Sharing the field among bonds: the XYZ model in a field on a square with a triangular roof

Each site has a spin ½ with Pauli matrices X, Y, Z, and a string is a product of these. Enclose the lowest eigenvalue E₀ of
  (a) H = −8X₁X₂ − 3Y₁Y₂ + Z₁Z₂ − 9X₁X₄ − 4Y₁Y₄ − 9X₁X₅ − 4Y₁Y₅ − 9X₂X₃ − 4Y₂Y₃ − 9X₂X₅ − 4Y₂Y₅ − 10X₃X₄ − 5Y₃Y₄ − Z₃Z₄ − 18Z₁ − 18Z₂ − 12Z₃ − 12Z₄ − 12Z₅
  (b) H = −18X₁X₂ − 2Y₁Y₂ − 10X₁X₄ − 2Y₁Y₄ − Z₁Z₄ − 17X₁X₅ − Y₁Y₅ + Z₁Z₅ − 10X₂X₃ − 2Y₂Y₃ − Z₂Z₃ − 17X₂X₅ − Y₂Y₅ + Z₂Z₅ − 9X₃X₄ − Y₃Y₄ − 15Z₁ − 15Z₂ − 6Z₃ − 6Z₄ − 12Z₅
  (c) H = −3X₁X₂ − Z₁Z₂ − 3X₁X₄ + Y₁Y₄ + Z₁Z₄ − 4X₁X₅ − Y₁Y₅ − Z₁Z₅ − 3X₂X₃ + Y₂Y₃ + Z₂Z₃ − 4X₂X₅ − Y₂Y₅ − Z₂Z₅ − 2X₃X₄ − Z₁ − Z₂ − Z₃ − Z₄ − 3Z₅
  (d) H = −4X₁X₂ − 3X₁X₄ + Z₁Z₄ − 4X₁X₅ − 3X₂X₃ + Z₂Z₃ − 4X₂X₅ − 3X₃X₄ + Z₃Z₄ − 8Z₁ − 8Z₂ − 8Z₃ − 8Z₄ − 8Z₅

Bounds are rounded outwards (lower ones down, upper ones up). Percentages come from the rounded numbers as printed.

(a) Giving each term its own lowest eigenvalue, E₀ ≥ −152. On one bond, ZZ = q = ±1 is conserved, so YY = −qXX and the second Z is q times the first. That leaves two anticommuting strings, so xXX + yYY + zZZ with fields −b and −b′ has the lowest level qz − √((x − qy)² + (b + qb′)²), listed below for q = 1 and then −1. Each site's field may be divided among its bonds so as to raise the total. Split H into the left sides of
  −8X₁X₂ − 3Y₁Y₂ + Z₁Z₂ − 6Z₁ − 6Z₂ ≥ min(1 − √(5² + 12²), −1 − √(11² + 0²)) = −12
  −9X₁X₄ − 4Y₁Y₄ − 6Z₁ − 6Z₄ ≥ min(−√(5² + 12²), −√(13² + 0²)) = −13
  −9X₁X₅ − 4Y₁Y₅ − 6Z₁ − 6Z₅ ≥ −13
  −9X₂X₃ − 4Y₂Y₃ − 6Z₂ − 6Z₃ ≥ −13
  −9X₂X₅ − 4Y₂Y₅ − 6Z₂ − 6Z₅ ≥ −13
  −10X₃X₄ − 5Y₃Y₄ − Z₃Z₄ − 6Z₃ − 6Z₄ ≥ min(−1 − √(5² + 12²), 1 − √(15² + 0²)) = −14
So E₀ ≥ −78.

Both values of q tie on every bond, as these fields are tuned to make a product state exact. With ⟨Z⟩ = 2/3 and ⟨X⟩ = √5/3 on every site, ⟨H⟩ = −54·(5/9) − 72·(2/3) = −78. The bounds meet, so E₀ = −78.

(b) Term by term, E₀ ≥ −148. Split H into the left sides of
  −18X₁X₂ − 2Y₁Y₂ − 6Z₁ − 6Z₂ ≥ min(−√(16² + 12²), −√(20² + 0²)) = −20
  −10X₁X₄ − 2Y₁Y₄ − Z₁Z₄ − 3Z₁ − 3Z₄ ≥ min(−1 − √(8² + 6²), 1 − √(12² + 0²)) = −11
  −17X₁X₅ − Y₁Y₅ + Z₁Z₅ − 6Z₁ − 6Z₅ ≥ min(1 − √(16² + 12²), −1 − √(18² + 0²)) = −19
  −10X₂X₃ − 2Y₂Y₃ − Z₂Z₃ − 3Z₂ − 3Z₃ ≥ −11
  −17X₂X₅ − Y₂Y₅ + Z₂Z₅ − 6Z₂ − 6Z₅ ≥ −19
  −9X₃X₄ − Y₃Y₄ − 3Z₃ − 3Z₄ ≥ min(−√(8² + 6²), −√(10² + 0²)) = −10
So E₀ ≥ −90.

With ⟨Z⟩ = 1/3 and ⟨X⟩ = 2√2/3 on every site, ⟨H⟩ = −81·(8/9) − 54·(1/3) = −90. The bounds meet, so E₀ = −90.

(c) Term by term, E₀ ≥ −35. Split H into the left sides of
  −3X₁X₂ − Z₁Z₂ − (1/2)Z₁ − (1/2)Z₂ ≥ min(−1 − √(3² + 1²), 1 − √(3² + 0²)) = −1 − √10
  −3X₁X₄ + Y₁Y₄ + Z₁Z₄ − (1/2)Z₁ − Z₄ ≥ min(1 − √(4² + (3/2)²), −1 − √(2² + (1/2)²)) = 1 − √73/2
  −4X₁X₅ − Y₁Y₅ − Z₁Z₅ − (3/2)Z₅ ≥ min(−1 − √(3² + (3/2)²), 1 − √(5² + (3/2)²)) = −1 − 3√5/2
  −3X₂X₃ + Y₂Y₃ + Z₂Z₃ − (1/2)Z₂ − (1/2)Z₃ ≥ min(1 − √(4² + 1²), −1 − √(2² + 0²)) = 1 − √17
  −4X₂X₅ − Y₂Y₅ − Z₂Z₅ − (3/2)Z₅ ≥ −1 − 3√5/2
  −2X₃X₄ − (1/2)Z₃ ≥ min(−√(2² + (1/2)²), −√(2² + (1/2)²)) = −√17/2
So E₀ ≥ −1 − 3√5 − √10 − 3√17/2 − √73/2 ≥ −21.3272.

For an upper bound, take these blocks side by side (unnormalized, with Z = 1 on ↑):
  6|↑⟩ + 5|↓⟩ on site 1, with ⟨X₁⟩ = 60/61, ⟨Y₁⟩ = 0, ⟨Z₁⟩ = 11/61
  6|↑⟩ + 5|↓⟩ on site 2, with ⟨X₂⟩ = 60/61, ⟨Y₂⟩ = 0, ⟨Z₂⟩ = 11/61
  5|↑⟩ + 4|↓⟩ on site 3, with ⟨X₃⟩ = 40/41, ⟨Y₃⟩ = 0, ⟨Z₃⟩ = 9/41
  5|↑⟩ + 4|↓⟩ on site 4, with ⟨X₄⟩ = 40/41, ⟨Y₄⟩ = 0, ⟨Z₄⟩ = 9/41
  3|↑⟩ + 2|↓⟩ on site 5, with ⟨X₅⟩ = 12/13, ⟨Y₅⟩ = 0, ⟨Z₅⟩ = 5/13
A term's mean is the product of its parts' means in the blocks. This gives ⟨H⟩ = −3·(60/61)·(60/61) − (11/61)·(11/61) − 3·(60/61)·(40/41) + (11/61)·(9/41) − 4·(60/61)·(12/13) − (11/61)·(5/13) − 3·(60/61)·(40/41) + (11/61)·(9/41) − 4·(60/61)·(12/13) − (11/61)·(5/13) − 2·(40/41)·(40/41) − 11/61 − 11/61 − 9/41 − 9/41 − 3·(5/13) ≤ −19.8729.

Hence −21.3272 ≤ E₀ ≤ −19.8729, a gap of 7.3% of the trial energy's depth below the spectrum's mean (at 0). Numerically (uncertified) E₀ ≈ −19.9746, so the lower bound has 93% of the slack.

(d) Term by term, E₀ ≥ −64. Split H into the left sides of
  −4X₁X₂ − (3/2)Z₁ − (11/2)Z₂ ≥ min(−√(4² + 7²), −√(4² + 4²)) = −√65
  −3X₁X₄ + Z₁Z₄ − (3/2)Z₁ − 5Z₄ ≥ min(1 − √(3² + (13/2)²), −1 − √(3² + (7/2)²)) = 1 − √205/2
  −4X₁X₅ − 5Z₁ − 2Z₅ ≥ min(−√(4² + 7²), −√(4² + 3²)) = −√65
  −3X₂X₃ + Z₂Z₃ − (3/2)Z₂ − 5Z₃ ≥ 1 − √205/2
  −4X₂X₅ − Z₂ − 6Z₅ ≥ min(−√(4² + 7²), −√(4² + 5²)) = −√65
  −3X₃X₄ + Z₃Z₄ − 3Z₃ − 3Z₄ ≥ min(1 − √(3² + 6²), −1 − √(3² + 0²)) = 1 − 3√5
So E₀ ≥ 3 − 3√5 − 3√65 − √205 ≥ −42.2128.

For an upper bound, take these blocks side by side:
  6|↑↑↑⟩ + |↑↓↓⟩ + |↓↑↓⟩ + |↓↓↑⟩ on sites 1, 2 and 5, with ⟨X₁⟩ = ⟨X₂⟩ = 0, ⟨Z₁⟩ = ⟨Z₂⟩ = ⟨Z₅⟩ = 35/39, ⟨X₁X₂⟩ = ⟨X₁X₅⟩ = ⟨X₂X₅⟩ = 14/39
  7|↑↑⟩ + |↓↓⟩ on sites 3 and 4, with ⟨X₃⟩ = ⟨X₄⟩ = 0, ⟨Z₃⟩ = ⟨Z₄⟩ = 24/25, ⟨X₃X₄⟩ = 7/25, ⟨Z₃Z₄⟩ = 1
This gives ⟨H⟩ = −4·(14/39) + (35/39)·(24/25) − 4·(14/39) + (35/39)·(24/25) − 4·(14/39) − 3·(7/25) + 1 − 8·(35/39) − 8·(35/39) − 8·(24/25) − 8·(24/25) − 8·(35/39) = −2556/65 ≤ −39.3230.

Hence −42.2128 ≤ E₀ ≤ −39.3230, a gap of 7.3% of the trial energy's depth below the spectrum's mean (at 0). Numerically E₀ ≈ −40.1973, so the lower bound has 70% of the slack.